The Neumann gap of a polyomino of 24 squares

· · · · · A · · · ·
· · · · · B · · · ·
· · · · · C · · · ·
· · · D E F · · · ·
G · · H I J K L M N
O P Q R S · · T · ·
· · U V W · · · · ·
· · · · X · · · · ·

With ∂ψ/∂n = 0 on the boundary of these 24 unit squares, the continuum −∇² has λ₁ = 0. Bound λ₂. Where is its eigenfunction steepest?

Bounds are rounded outwards (lower ones down, upper ones up). Widths come from the printed bounds.

Let m be the mean of ψ on a square. Over adjacent pairs, Σ(m − m′)² ≤ ∫|∇ψ|², and the variance within the squares is at most ∫|∇ψ|²/π². Adding the variances between and within them gives 1/λ₂ ≤ 1/a + 1/π², where a is the gap of the squares' graph Laplacian.

Dropping DH, FJ, RS, UV and VW leaves a tree. Join every pair of squares by its path. By Cauchy–Schwarz, 24/a is at most the largest total length of the paths through one link.

link | smaller side | sizes | each side's summed distances to it | total length
HI | GHOPQRUV | 8, 16 | 20, 42 | 8×16 + 16×20 + 8×42 = 784
HR | GOPQRUV | 7, 17 | 13, 58 | 7×17 + 17×13 + 7×58 = 746
IJ | JKLMNT | 6, 18 | 13, 51 | 6×18 + 18×13 + 6×51 = 648
EI | ABCDEF | 6, 18 | 11, 53 | 6×18 + 18×11 + 6×53 = 624
QR | GOPQU | 5, 19 | 7, 76 | 5×19 + 19×7 + 5×76 = 608
JK | KLMNT | 5, 19 | 8, 69 | 5×19 + 19×8 + 5×69 = 592
KL | LMNT | 4, 20 | 4, 88 | 4×20 + 20×4 + 4×88 = 512
EF | ABCF | 4, 20 | 6, 72 | 4×20 + 20×6 + 4×72 = 488
PQ | GOP | 3, 21 | 3, 96 | 3×21 + 21×3 + 3×96 = 414
CF | ABC | 3, 21 | 3, 92 | 3×21 + 21×3 + 3×92 = 402
IS | SWX | 3, 21 | 3, 64 | 3×21 + 21×3 + 3×64 = 318
OP | GO | 2, 22 | 1, 117 | 2×22 + 22×1 + 2×117 = 300
BC | AB | 2, 22 | 1, 113 | 2×22 + 22×1 + 2×113 = 292
LM | MN | 2, 22 | 1, 109 | 2×22 + 22×1 + 2×109 = 284
SW | WX | 2, 22 | 1, 85 | 2×22 + 22×1 + 2×85 = 236
GO | G | 1, 23 | 0, 139 | 23 + 139 = 162
AB | A | 1, 23 | 0, 135 | 23 + 135 = 158
MN | N | 1, 23 | 0, 131 | 23 + 131 = 154
LT | T | 1, 23 | 0, 111 | 23 + 111 = 134
WX | X | 1, 23 | 0, 107 | 23 + 107 = 130
QU | U | 1, 23 | 0, 101 | 23 + 101 = 124
RV | V | 1, 23 | 0, 87 | 23 + 87 = 110
DE | D | 1, 23 | 0, 81 | 23 + 81 = 104

So a ≥ 3/98 and λ₂ ≥ 0.0305. The full Laplacian has the diagonal (1, 2, 2, 2, 3, 3, 1, 3, 4, 3, 2, 3, 2, 1, 2, 2, 3, 4, 3, 1, 2, 3, 3, 1). With 0.0751 taken off it, the pivots are 0.925, 0.844, 0.740, 1.92, 2.41, 1.16, 0.925, 2.25, 2.62, 1.22, 1.11, 2.02, 1.43, 0.226, 0.844, 0.740, 1.57, 2.38, 0.694, −1.13, 1.13, 1.11, 1.09, 0.0035. Only T's is negative, so a > 0.0751 and λ₂ ≥ 0.0745. From above, try a bilinear ψ with these corner values:

  ·   ·   ·   ·   ·   5   5   ·   ·   ·   ·
  ·   ·   ·   ·   ·   5   5   ·   ·   ·   ·
  ·   ·   ·   ·   ·   4   4   ·   ·   ·   ·
  ·   ·   ·  −2  −1   3   3   ·   ·   ·   ·
−17 −17   ·  −3  −2   2   6  14  19  22  23
−17 −16 −12  −7  −4  −1   7  15  19  22  23
−16 −15 −11  −9  −7  −6   ·  18  17   ·   ·
  ·   · −10  −9  −8  −8   ·   ·   ·   ·   ·
  ·   ·   ·   ·  −8  −8   ·   ·   ·   ·   ·

Summed from A to X, ∫|∇ψ|² = (0 + 6 + 6 + 12 + 102 + 46 + 4 + 82 + 112 + 238 + 390 + 124 + 54 + 6 + 12 + 102 + 84 + 76 + 124 + 40 + 16 + 16 + 16 + 0)/6 = 278, ∫ψ² = (900 + 732 + 444 + 150 + 60 + 460 + 10102 + 616 + 112 + 556 + 4164 + 10162 + 15156 + 18228 + 9222 + 6612 + 3462 + 1678 + 790 + 10726 + 3430 + 2458 + 1900 + 2304)/36 = 8702/3 and ∫ψ = 1/4. Without its mean, ψ gives λ₂ ≤ 0.0959. On triangles of diameter h, Crouzeix–Raviart elements with Liu's correction, and conforming linear ones, give these lower and upper bounds:

h | edges | lower | upper | width/upper | time
1 | 164 | 0.0795 | 0.0960 | 17% | 10 ms
1/2 | 616 | 0.0840 | 0.0907 | 7.4% | 40 ms
1/4 | 2384 | 0.0859 | 0.0886 | 3.0% | 70 ms
1/8 | 9376 | 0.0867 | 0.0878 | 1.3% | 0.4 s (also bounding λ₃ to λ₆)

As the last mesh also gives λ₃ ≥ 0.143, the level is simple. An accurate trial state spends these percentages of its kinetic energy in each square, uncertified:

 ·  ·  ·  ·  · <1  ·  ·  ·  ·
 ·  ·  ·  ·  · <1  ·  ·  ·  ·
 ·  ·  ·  ·  ·  1  ·  ·  ·  ·
 ·  ·  ·  1  4  3  ·  ·  ·  ·
<1  ·  ·  5  8 16 21  9  3  1
 1  5  6  5  7  ·  ·  1  ·  ·
 ·  ·  1  1  1  ·  ·  ·  ·  ·
 ·  ·  ·  · <1  ·  ·  ·  ·  ·

J, K and L take 46% of it, on 13% of the area.